The Neumann gap of a polyomino of 20 squares

· · · · A · ·
· B · · C · ·
· D · · E F G
H I J K L M ·
· N O P Q R ·
· · S T · · ·

With ∂ψ/∂n = 0 on the boundary of these 20 unit squares, the continuum −∇² has λ₁ = 0. Bound λ₂. Does the Payne–Weinberger bound for convex regions survive?

Bounds are rounded outwards (lower ones down, upper ones up). Widths and ratios come from the printed bounds.

Let m be the mean of ψ on a square. Over adjacent pairs, Σ(m − m′)² ≤ ∫|∇ψ|², and the variance within the squares is at most ∫|∇ψ|²/π². Adding the variances between and within them gives 1/λ₂ ≤ 1/a + 1/π², where a is the gap of the squares' graph Laplacian.

Dropping FM, IN, JO, LQ, MR and ST leaves a tree. Join every pair of squares by its path. By Cauchy–Schwarz, 20/a is at most the largest total length of the paths through one link.

link | smaller side | sizes | each side's summed distances to it | total length
KL | ACEFGLM | 7, 13 | 12, 29 | 7×13 + 13×12 + 7×29 = 450
KP | NOPQRST | 7, 13 | 9, 32 | 7×13 + 13×9 + 7×32 = 432
EL | ACEFG | 5, 15 | 6, 43 | 5×15 + 15×6 + 5×43 = 380
JK | BDHIJ | 5, 15 | 8, 35 | 5×15 + 15×8 + 5×35 = 370
IJ | BDHI | 4, 16 | 4, 50 | 4×16 + 16×4 + 4×50 = 328
OP | NOS | 3, 17 | 2, 49 | 3×17 + 17×2 + 3×49 = 232
DI | BD | 2, 18 | 1, 67 | 2×18 + 18×1 + 2×67 = 188
CE | AC | 2, 18 | 1, 61 | 2×18 + 18×1 + 2×61 = 176
EF | FG | 2, 18 | 1, 61 | 2×18 + 18×1 + 2×61 = 176
PQ | QR | 2, 18 | 1, 51 | 2×18 + 18×1 + 2×51 = 156
BD | B | 1, 19 | 0, 85 | 19 + 85 = 104
AC | A | 1, 19 | 0, 79 | 19 + 79 = 98
FG | G | 1, 19 | 0, 79 | 19 + 79 = 98
HI | H | 1, 19 | 0, 69 | 19 + 69 = 88
QR | R | 1, 19 | 0, 69 | 19 + 69 = 88
NO | N | 1, 19 | 0, 67 | 19 + 67 = 86
OS | S | 1, 19 | 0, 67 | 19 + 67 = 86
LM | M | 1, 19 | 0, 53 | 19 + 53 = 72
PT | T | 1, 19 | 0, 53 | 19 + 53 = 72

So a ≥ 2/45 and λ₂ ≥ 0.0442. The full Laplacian has the diagonal (1, 1, 2, 2, 3, 3, 1, 1, 4, 3, 3, 4, 3, 2, 4, 4, 3, 2, 2, 2). With 0.127 taken off it, the pivots are 0.873, 0.873, 0.728, 0.728, 1.50, 2.21, 0.420, 0.873, 1.35, 2.13, 2.40, 2.37, 0.809, 0.807, 0.698, −0.629, 11.7, 2.25, 0.892, 0.136. Only P's is negative, so a > 0.127 and λ₂ ≥ 0.125. From above, try a bilinear ψ with these corner values:

  ·   ·   ·   ·  24  24   ·   ·
  · −24 −24   ·  22  22   ·   ·
  · −22 −22   ·  17  16  16  16
−18 −18 −15  −5   7  12  15  17
−18 −15 −11  −5   2   8  10   ·
  · −13  −9  −6  −1   6   9   ·
  ·   ·  −7  −6  −5   ·   ·   ·

Summed from A to T, ∫|∇ψ|² = (24 + 24 + 184 + 204 + 354 + 60 + 10 + 36 + 148 + 424 + 604 + 304 + 160 + 120 + 132 + 244 + 292 + 52 + 34 + 94)/6 = 584, ∫ψ² = (19056 + 19056 + 13432 + 13440 + 6252 + 7860 + 9220 + 10728 + 7906 + 3124 + 298 + 2044 + 4636 + 5244 + 2226 + 346 + 652 + 2476 + 1780 + 772)/36 = 10879/3 and ∫ψ = −3/4. Without its mean, ψ gives λ₂ ≤ 0.162. On triangles of diameter h, Crouzeix–Raviart elements with Liu's correction, and conforming linear ones, give these lower and upper bounds:

h | edges | lower | upper | width/upper | time
1 | 135 | 0.135 | 0.163 | 17% | 10 ms
1/2 | 510 | 0.142 | 0.154 | 7.8% | 20 ms
1/4 | 1980 | 0.1460 | 0.1502 | 2.8% | 40 ms
1/8 | 7800 | 0.1472 | 0.1489 | 1.1% | 0.3 s (also bounding λ₃ to λ₆)

The farthest corners are 7 apart across and 2 in height. For a convex region, Payne and Weinberger would give λ₂ ≥ π²/53 = 0.186. Here that is false: it is 1.25 times the upper bound 0.1489, and the bilinear trial state already refutes it.